⁵⁴Co in the f7/2–p3/2 shell model with a contact force, spin 2

⁵⁴Co is modelled as seven protons and seven neutrons outside an inert ⁴⁰Ca core, in the finite basis of the orbits 0f7/2 and 1p3/2 at ε = 0 and 2.1 MeV. They interact only through the contact force −C b³ δ(r₁ − r₂), for oscillator orbitals of length b, with C = 80 MeV. Bound E, the lowest of the 3,973 levels with spin I = 2.

Bounds are rounded outwards (lower ones down, upper ones up). Gaps come from the printed numbers, and each set of other percentages is rounded to sum to 100%, counting any unlisted rest.

Diagonal elements of the interaction V, in MeV:
f7/2–f7/2, J = 0…7: −3.89, −2.04, −0.93, −0.96, −0.45, −0.91, −0.23, −1.59
f7/2–p3/2, J = 2…5: −0.75, −0.83, −0.07, −1.46 (T = 0) and −1.13, 0, −0.35, 0 (T = 1)
p3/2–p3/2, J = 0…3: −2.88, −1.73, −0.58, −1.73
Between J = 0 pairs in f7/2, p3/2, V ≈ [−3.89, −1.55; −1.55, −2.88].

Average over all determinants of protons (f7/2)⁷, neutrons (f7/2)⁷. Pair counts times means of the unrounded V, isospin 0 then 1, are 27.5625·(−1.297) + 63.4375·(−0.556) for f7/2–f7/2. With Σε = 0, this centroid, taken without regard to spin, is −71.02.

H is the sum over 91 pairs of V + (ε₁ + ε₂)/13, whose lowest eigenvalues, with their (J, T), are at least −4.911 (0, 1), −2.636 (1, 0), −1.920 (3, 0), −1.792 (5, 0) and −1.598 (2, 1). So E ≥ 91·(−4.911) ≥ −446.91. By Yang's bound one pair state holds at most 14·12/(2·24) = 7/2 pairs, so filling the multiplets gives E ≥ (21/2)·(−4.911) + (21/2)·(−2.636) + (49/2)·(−1.920) + (77/2)·(−1.792) + 7·(−1.598) ≥ −206.47.

Minimizing ⟨H⟩ over two-body density matrices that obey necessary conditions gives a lower bound. Coupled to good angular momentum, the matrix has 30 entries, with ⟨I²⟩ = 6 (which fixes the spin only on average). D, Q and G require ⟨O†O⟩ ≥ 0 for O = aa, a†a† and a†a, and T1 and T2 require ⟨O†O + OO†⟩ ≥ 0 for a†a†a† and a†a†a, in blocks labelled by the rank and isospin of O. Where a row's optimum clearly violates a block not yet imposed, one is named.
conditions | blocks, largest size | E ≥ | gap | violated eigenvalue | time
D | 12, 3 | −318.05 | 13856% | G(1, 0): −6.9 | 20 ms
DQ | 24, 3 | −186.24 | 6410% | G(1, 0): −4.0 | 30 ms
DG | 28, 4 | −85.26 | 705% | Q(3, 0): −0.14 | 40 ms
DQG | 40, 4 | −83.53 | 607% | T2(5/2, 1/2): −0.18 | 50 ms
+T1 | 58, 12 | −81.70 | 503% | T2(1/2, 1/2): −0.11 | 0.1 s
+T2 | 79, 34 | −78.76 | 337% | – | 0.3 s
From above, diagonalization (45,446 states, 11 s) gives −72.79. So −78.76 ≤ E ≤ −72.79 MeV, with the lower bound from the +T2 row, whose own certificate isn't printed. Gaps to that upper bound are shares of 1.77 MeV, the trial state's gain below the centroid.

In the trial state, the DQG certificate's squares make up its gap of 10.74 MeV (G 80%, Q 20%). Of its 16 G blocks, these matter most. Listed, from unrounded values, are the lowest eigenvalue at the DQ optimum, the MeV lost if the block is dropped, its squares' value in the trial state, and the main transitions in its leading square.
block | eigenvalue | loss | value | transitions
(0, 1) | −1.13 | 13 | 1.79 | 71% f7/2→f7/2, 29% p3/2→p3/2
(3, 0) | −4.00 | 4.9 | 1.14 | 77% f7/2→f7/2, 11% p3/2→p3/2, 11% p3/2→f7/2
(2, 0) | −2.08 | 2.7 | 0.90 | 72% p3/2→f7/2, 22% f7/2→p3/2
(1, 1) | −1.63 | 2.4 | 0.93 | 54% p3/2→p3/2, 46% f7/2→f7/2
(5, 0) | −2.08 | 1.4 | 1.18 | 74% f7/2→f7/2, 22% p3/2→f7/2
(3, 1) | −1.00 | 1.3 | 1.14 | 46% p3/2→p3/2, 45% f7/2→f7/2, 8% p3/2→f7/2
(1, 0) | −4.00 | 0.63 | 0.17 | 95% p3/2→p3/2, 5% f7/2→f7/2
(4, 0) | −2.08 | 0.48 | 0.37 | 88% p3/2→f7/2, 12% f7/2→p3/2

The orbits' occupations (uncertified), and the number of pairs in the fullest J = 0 isotriplet:
optimum | f7/2 | p3/2 | pairs
DQ | 10.00 | 4.00 | 29.54
DQG | 12.00 | 2.00 | 3.92
+T1 | 11.99 | 2.01 | 4.17
+T2 | 13.26 | 0.74 | 3.37
diagonalization | 13.50 | 0.50 | 2.38

With ⟨H⟩ ≤ −72.79 added, the last rung proves that the lowest state has, on average, 9.56 to 14.00 nucleons in f7/2 and 0.00 to 4.44 in p3/2.